Weighted clusters for the transverse-field Ising antiferromagnet on the triangle-decorated triangular lattice, J = (1, 1), h = 1

Spins 1/2 with Pauli matrices X, Y, Z sit on the infinite triangular lattice with an extra site joined to both ends of every bond. Its 2D cell has four sites (A, B1 to B3), and A(1,0) is A shifted by (1,0) cells. Each cell's nine bonds form two symmetry classes:
class 1, J₁ = 1: A–A(1,0), A–A(0,1), A–A(1,−1) (original bonds, making a connected net)
class 2, J₂ = 1: A–B1, A–B1(1,−1), A–B2, A–B2(0,1), A–B3, A–B3(−1,0) (making a connected net)
H = Σ J ZᵢZⱼ − h Σ Xᵢ counts each bond once, with h = 1. Bound the ground-state energy per site, e.

Bounds are rounded outwards (lower ones down, upper ones up). Gaps and percentages come from the printed numbers.

Let z₁, z₂ be the means of ⟨ZZ⟩ over each class and x(A), x(B) those of ⟨X⟩ over each letter's sites. Then e = 0.75 z₁ + 1.5 z₂ − 0.25 x(A) − 0.75 x(B). A site's X term anticommutes with its half of its bonds, of norm 6 at an A site and 1 at a B site. Their squares add, so e ≥ −(1/4)√(1² + 6²) − (3/4)√(1² + 1²) ≥ −2.5814.

Any state bounds e from above. These repeat a unit along the given cell vectors, perhaps with commuting or disjoint gates on top, so that interval arithmetic can evaluate them on the infinite lattice.
optimized unit | repeated by | e ≤
twelve unentangled spins | (1,1) (1,−2) | −1.3461
eight spins with 18 commuting gates exp(−iθSᶻSᶻ), one a bond, in local axes | (1,0) (1,−2) | −1.3526
one 12-site cluster | (1,1) (1,−2) | −1.3564
one 12-site cluster joined by two 4-site gates | (1,1) (1,−2) | −1.3803

For Anderson's cluster bound, spread one cell's total couplings, 3 for z₁, 6 for z₂, −1 for x(A) and −3 for x(B), over the matching terms in a cluster, to make an operator W. Averaged over its symmetry copies, ⟨W⟩ = 4e in the ground state, so e ≥ λ/4 for its lowest eigenvalue λ. The weights can be tuned, and other terms added with weights that cancel over equivalent places, since neither changes that average. These are six of 50 clusters tried with tuned weights, each the best trade-off of bound and simplicity in its size range, except IV, picked as a weaker contrast:
I, a class-1 triangle with two of its 24 neighbours: A, A(1,0), A(0,1), B3, B1(1,0)
II, A with six of its twelve neighbours: A, B3(−1,0), A(−1,0), A(0,−1), A(−1,1), B1, B2
III, a class-2 bond with seven of its eleven neighbours: A, B1, A(−1,1), B1(1,−1), A(1,−1), A(−1,0), A(0,1), B2(0,1), B3(−1,0)
IV, a class-1 triangle with six of its 24 neighbours: A, A(1,0), A(0,1), B3, B1(1,0), B2(0,1), A(1,1), A(1,−1), A(−1,1)
V, A with ten of its twelve neighbours: A, B3(−1,0), A(−1,0), A(0,−1), A(−1,1), B1, B2, A(0,1), A(1,−1), A(1,0), B3
VI, A with its twelve neighbours: A, A(1,0), A(−1,0), A(0,1), A(0,−1), A(1,−1), A(−1,1), B1, B2, B3, B2(0,1), B3(−1,0), B1(1,−1)

The table has certified lower bounds on e, with the number of free weights in brackets. The gap is from a row's best bound to the best trial state's energy, relative to that energy's magnitude, 1.3803.
cluster | sites | bonds by class | equal weights | tuned weights | added pair terms | added three-site terms | gap | seconds
I | 5 | 3+4 | −1.5656 | −1.4618 (3) | −1.4606 (7) | −1.4606 (18) | 5.8% | <0.1
II | 7 | 5+6 | −1.5865 | −1.4430 (8) | −1.4356 (21) | −1.4333 (69) | 3.8% | 0.5
III | 9 | 6+8 | −1.5616 | −1.4328 (13) | −1.4233 (47) | −1.4218 (201) | 3.0% | 22
IV | 9 | 9+6 | −1.9491 | −1.4418 (2) | −1.4356 (7) | −1.4336 (23) | 3.9% | 0.8
V | 11 | 12+8 | −1.8448 | −1.4256 (17) | −1.4174 (78) | not run | 2.7% | 15
VI | 13 | 12+12 | −1.6299 | −1.4124 (3) | −1.4058 (7) | not run | 1.8% | 6
On VI, tuned weights close 87% of the gap from −1.6299 and added pair terms 2.6%.

Number the sites of VI from 1 to 13. Each row's terms share its weight evenly.
for | terms | equal weight | mean in a ground state of that W | tuned weight
z₁ | 1–2, 1–3, 1–4, 1–5, 1–6, 1–7 | 1.5 | 0.005 | 2.7
z₁ | 2–4, 2–6, 3–5, 3–7, 4–7, 5–6 | 1.5 | −0.931 | 0.3
z₂ | 1–8, 1–9, 1–10, 1–11, 1–12, 1–13 | 3 | −0.418 | 3.29
z₂ | 2–10, 3–12, 4–11, 5–9, 6–13, 7–8 | 3 | −0.460 | 2.71
x(A) | 1 | −1/7 | 0.470 | −0.84
x(A) | 2, 3, 4, 5, 6, 7 | −6/7 | 0.249 | −0.16
x(B) | 8, 9, 10, 11, 12, 13 | −3 | 0.738 | −3
Equal weights let z₁ be −0.931 on 2–4 but 0.005 on the equivalent 1–2. Tuning gives these two terms the weights 0.050 and 0.45, and both means become −0.288 in a mixture of the tuned W's lowest states. With these rounded weights, interval Cholesky factorization proves W ≥ −5.6503, so e ≥ −1.4126. The table's −1.4124 comes from a separate certificate, with the weights tuned to seven decimals.

That optimum still tells apart operators that the lattice makes equivalent. Added terms equalize the set below, the best of up to four tried, using one of the four further free weights.
added terms | mean beforehand | weight
Y₁Y₈, Y₁Y₉, Y₁Y₁₀, Y₁Y₁₁, Y₁Y₁₂, Y₁Y₁₃ | 0.153 | −0.39
Y₂Y₁₀, Y₃Y₁₂, Y₄Y₁₁, Y₅Y₉, Y₆Y₁₃, Y₇Y₈ | 0.275 | 0.39
The seven earlier weights are now 2.72, 0.28, 3.14, 2.86, −0.64, −0.36, −3. With this rounding, W ≥ −5.6270, so e ≥ −1.4068, a gain of 0.0058. The table's −1.4058 comes from a separate certificate, with all seven free weights tuned to seven decimals.

The best lower bound is the table's entry for VI with added pair terms, whose certificate isn't printed. So −1.4058 ≤ e ≤ −1.3803, which is 0.0342 to 0.0597 below the unentangled state's −1.3461.
uncertified mean | optimum of cluster VI | best trial state | difference × coefficient in e
z₁ | −0.2955 | −0.2895 | 0.0045
z₂ | −0.2765 | −0.2829 | −0.0096
x(A) | 0.5208 | 0.4312 | 0.0224
x(B) | 0.8522 | 0.8414 | 0.0081
The last column adds up to 0.0254, which differs from cluster VI's gap of 0.0255 owing to rounding.

Retuning cluster V, without added terms, at other values of h gives these bounds, beside its uncertified means:
h | e ≥ | z₁ | z₂ | x(A) | x(B)
0.25 | −0.8966 | −0.32 | −0.34 | 0.36 | 0.71
0.5 | −1.0592 | −0.31 | −0.33 | 0.45 | 0.76
0.75 | −1.2362 | −0.29 | −0.31 | 0.53 | 0.80
1.25 | −1.6257 | −0.25 | −0.27 | 0.66 | 0.87
1.5 | −1.8345 | −0.24 | −0.26 | 0.71 | 0.90
2 | −2.2717 | −0.20 | −0.22 | 0.79 | 0.93
Used as a trial state at another h, the original ground state has energy e + (−0.25 x(A) − 0.75 x(B))(h − 1), which can't be below that row's bound. Since e ≤ −1.3803, h = 2 gives 0.25 x(A) + 0.75 x(B) ≤ (−2.2717 + 1.3803)/(−1) ≤ 0.892 and h = 0.25 gives 0.25 x(A) + 0.75 x(B) ≥ (−0.8966 + 1.3803)/0.75 ≥ 0.644.